Weighted clusters for the spin-1 XXZ model with single-ion anisotropy on the Union Jack lattice, J = (1, −0.4), Δ = 2, D = 2

Spins 1 sit on the infinite Union Jack lattice (the dual of the tiling 4.8²). Its 2D cell has two sites (A, B), and A(1,0) is A shifted by (1,0) cells. Each cell's six bonds form two symmetry classes:
class 1, J₁ = 1: A–A(1,0), A–A(0,1) (making a connected net)
class 2, J₂ = −0.4: A–B, A–B(1,0), A–B(0,−1), A–B(1,−1) (making a connected net)
H = Σ J (SˣᵢSˣⱼ + SʸᵢSʸⱼ + Δ SᶻᵢSᶻⱼ) + D Σ (Sᶻᵢ)² counts each bond once, with Δ = 2, D = 2 and ħ = 1. Bound the ground-state energy per site, e.

Bounds are rounded outwards (lower ones down, upper ones up), and the levels in the term-by-term sum down. Gaps and percentages come from the printed numbers.

Let t₁, t₂ be the means of ⟨SˣSˣ + SʸSʸ⟩ over each class, z₁, z₂ those of ⟨SᶻSᶻ⟩ over each class and q(A), q(B) those of ⟨(Sᶻ)²⟩ over each letter's sites. Then e = t₁ − 0.8 t₂ + 2z₁ − 1.6 z₂ + q(A) + q(B). One bond splits by its total Sᶻ, with levels −1 ± √3, −2, −1, 1, 2 in class 1; 0.4 ± √0.48, 0.8, 0.4, −0.4, −0.8 in class 2. (Sᶻ)² is 0 or 1. Term by term, e ≥ −2.7321 − 2 × 0.8 = −4.3321.

Any state bounds e from above. These repeat a unit along the given cell vectors, perhaps with commuting or disjoint gates on top, so that interval arithmetic can evaluate them on the infinite lattice.
optimized unit | repeated by | e ≤
four unentangled spins | (1,1) (1,−1) | −1 + 10⁻⁶
one 10-site and two 1-site clusters | (2,0) (1,−3) | −1.0728
one 10-site and two 1-site clusters joined by three 3-site gates | (2,0) (1,−3) | −1.1046

For Anderson's cluster bound, spread one cell's total couplings, 2 for t₁, −1.6 for t₂, 4 for z₁, −3.2 for z₂, 2 for q(A) and 2 for q(B), over the matching terms in a cluster, to make an operator W. Averaged over its symmetry copies, ⟨W⟩ = 2e in the ground state, so e ≥ λ/2 for its lowest eigenvalue λ. The weights can be tuned, and other terms added with weights that cancel over equivalent places, since neither changes that average. These are five of 28 clusters tried with tuned weights, each the best trade-off of bound and simplicity in its size range, except IV, picked as a weaker contrast:
I, B with three of its four neighbours: B, A(−1,1), A(−1,0), A(0,1)
II, B with its four neighbours: B, A, A(−1,0), A(0,1), A(−1,1)
III, a class-2 bond with five of its eight neighbours: A, B, A(−1,1), A(−1,0), A(0,1), A(1,0), A(0,−1)
IV, A with six of its eight neighbours: A, B, B(0,−1), A(0,1), A(0,−1), B(1,0), B(1,−1)
V, A with its eight neighbours: A, B, B(1,0), B(0,−1), B(1,−1), A(1,0), A(−1,0), A(0,1), A(0,−1)

The table has certified lower bounds on e, with the number of free weights in brackets. The gap is from a row's best bound to the best trial state's energy, relative to 2.4379, that state's depth below the infinite-temperature energy 4/3.
cluster | sites | bonds by class | equal weights | tuned weights | added pair terms | added three-site terms | gap | seconds
I | 4 | 2+3 | −1.4452 | −1.3969 (3) | −1.3969 (4) | −1.3963 (6) | 12% | 0.2
II | 5 | 4+4 | −1.3709 | none free | none free | none free | 11% | 0.1
III | 7 | 6+4 | −1.2288 | −1.1778 (11) | −1.1701 (24) | −1.1691 (82) | 2.6% | 5
IV | 7 | 2+8 | −1.4116 | −1.3952 (3) | −1.3949 (7) | −1.3946 (21) | 12% | 1
V | 9 | 4+12 | −1.2193 | −1.1635 (3) | −1.1635 (4) | not run | 2.4% | 7
On V, tuned weights close 49% of the gap from −1.2193 and added pair terms none. The 5 sites of II beat the 7 of IV by 0.0237.

Number the sites of V from 1 to 9. Each row's terms share its weight evenly.
for | terms | equal weight | mean in a ground state of that W | tuned weight
t₁ | 1–6, 1–7, 1–8, 1–9 | 2 | −0.325 | 2
t₂ | 1–2, 1–3, 1–4, 1–5 | −8/15 | −0.047 | −0.95
t₂ | 2–7, 2–8, 3–6, 3–8, 4–7, 4–9, 5–6, 5–9 | −16/15 | 0.256 | −0.65
z₁ | 1–6, 1–7, 1–8, 1–9 | 4 | −0.870 | 4
z₂ | 1–2, 1–3, 1–4, 1–5 | −16/15 | −0.026 | −2.49
z₂ | 2–7, 2–8, 3–6, 3–8, 4–7, 4–9, 5–6, 5–9 | −32/15 | 0.015 | −0.71
q(A) | 1 | 0.4 | 0.906 | −0.39
q(A) | 6, 7, 8, 9 | 1.6 | 0.942 | 2.39
q(B) | 2, 3, 4, 5 | 2 | 0.036 | 2
Equal weights let t₂ be −0.047 on 1–2 but 0.256 on the equivalent 2–7. Tuning gives these two terms the weights −0.24 and −0.081, and both means become 0.077 in a mixture of the tuned W's lowest states. For total Sᶻ = 0, 1, 2, 3, 4, W's lowest levels are −2.3271, −2.2882, −2.3071, −2.3270, −1.6327, and no other sector goes below the least of them. With these rounded weights, interval Cholesky factorization proves W ≥ −2.3271, so e ≥ −1.1636. The table's −1.1635 comes from a separate certificate, with the weights tuned to seven decimals.

The best lower bound is the table's entry for V with tuned weights, whose certificate isn't printed. So −1.1635 ≤ e ≤ −1.1046, which is 0.1046 to 0.1635 below the unentangled state's −1. Diagonalizing 10 sites with periods (2,−1) (1,2) gives an uncertified −0.2986, which the upper bound rules out for the infinite lattice.
uncertified mean | optimum of cluster V | best trial state | difference × coefficient in e
t₁ | −0.3369 | −0.1702 | 0.1667
t₂ | 0.0771 | 0.0473 | 0.0238
z₁ | −0.8368 | −0.9326 | −0.1916
z₂ | −0.0014 | −0.0011 | −0.0005
q(A) | 0.8985 | 0.9623 | 0.0638
q(B) | 0.0079 | 0.0046 | −0.0033
The last column adds up to 0.0589, which is cluster V's gap.

Retuning cluster III, without added terms, at other values of D gives these bounds, beside some of its uncertified means:
D | e ≥ | q(A) | q(B)
0.5 | −1.9182 | 0.96 | 0.07
1 | −1.6646 | 0.95 | 0.04
1.5 | −1.4179 | 0.94 | 0.03
2.5 | −0.9492 | 0.85 | 0.02
3 | −0.7532 | 0.63 | 0.01
4 | −0.5674 | 0.28 | 0.01
Used as a trial state at another D, the original ground state has energy e + (0.5 q(A) + 0.5 q(B))(D − 2), which can't be below that row's bound. Since e ≤ −1.1046, D = 3 gives 0.5 q(A) + 0.5 q(B) ≥ (−0.7532 + 1.1046)/1 ≥ 0.351 and D = 0.5 gives 0.5 q(A) + 0.5 q(B) ≤ (−1.9182 + 1.1046)/(−1.5) ≤ 0.543.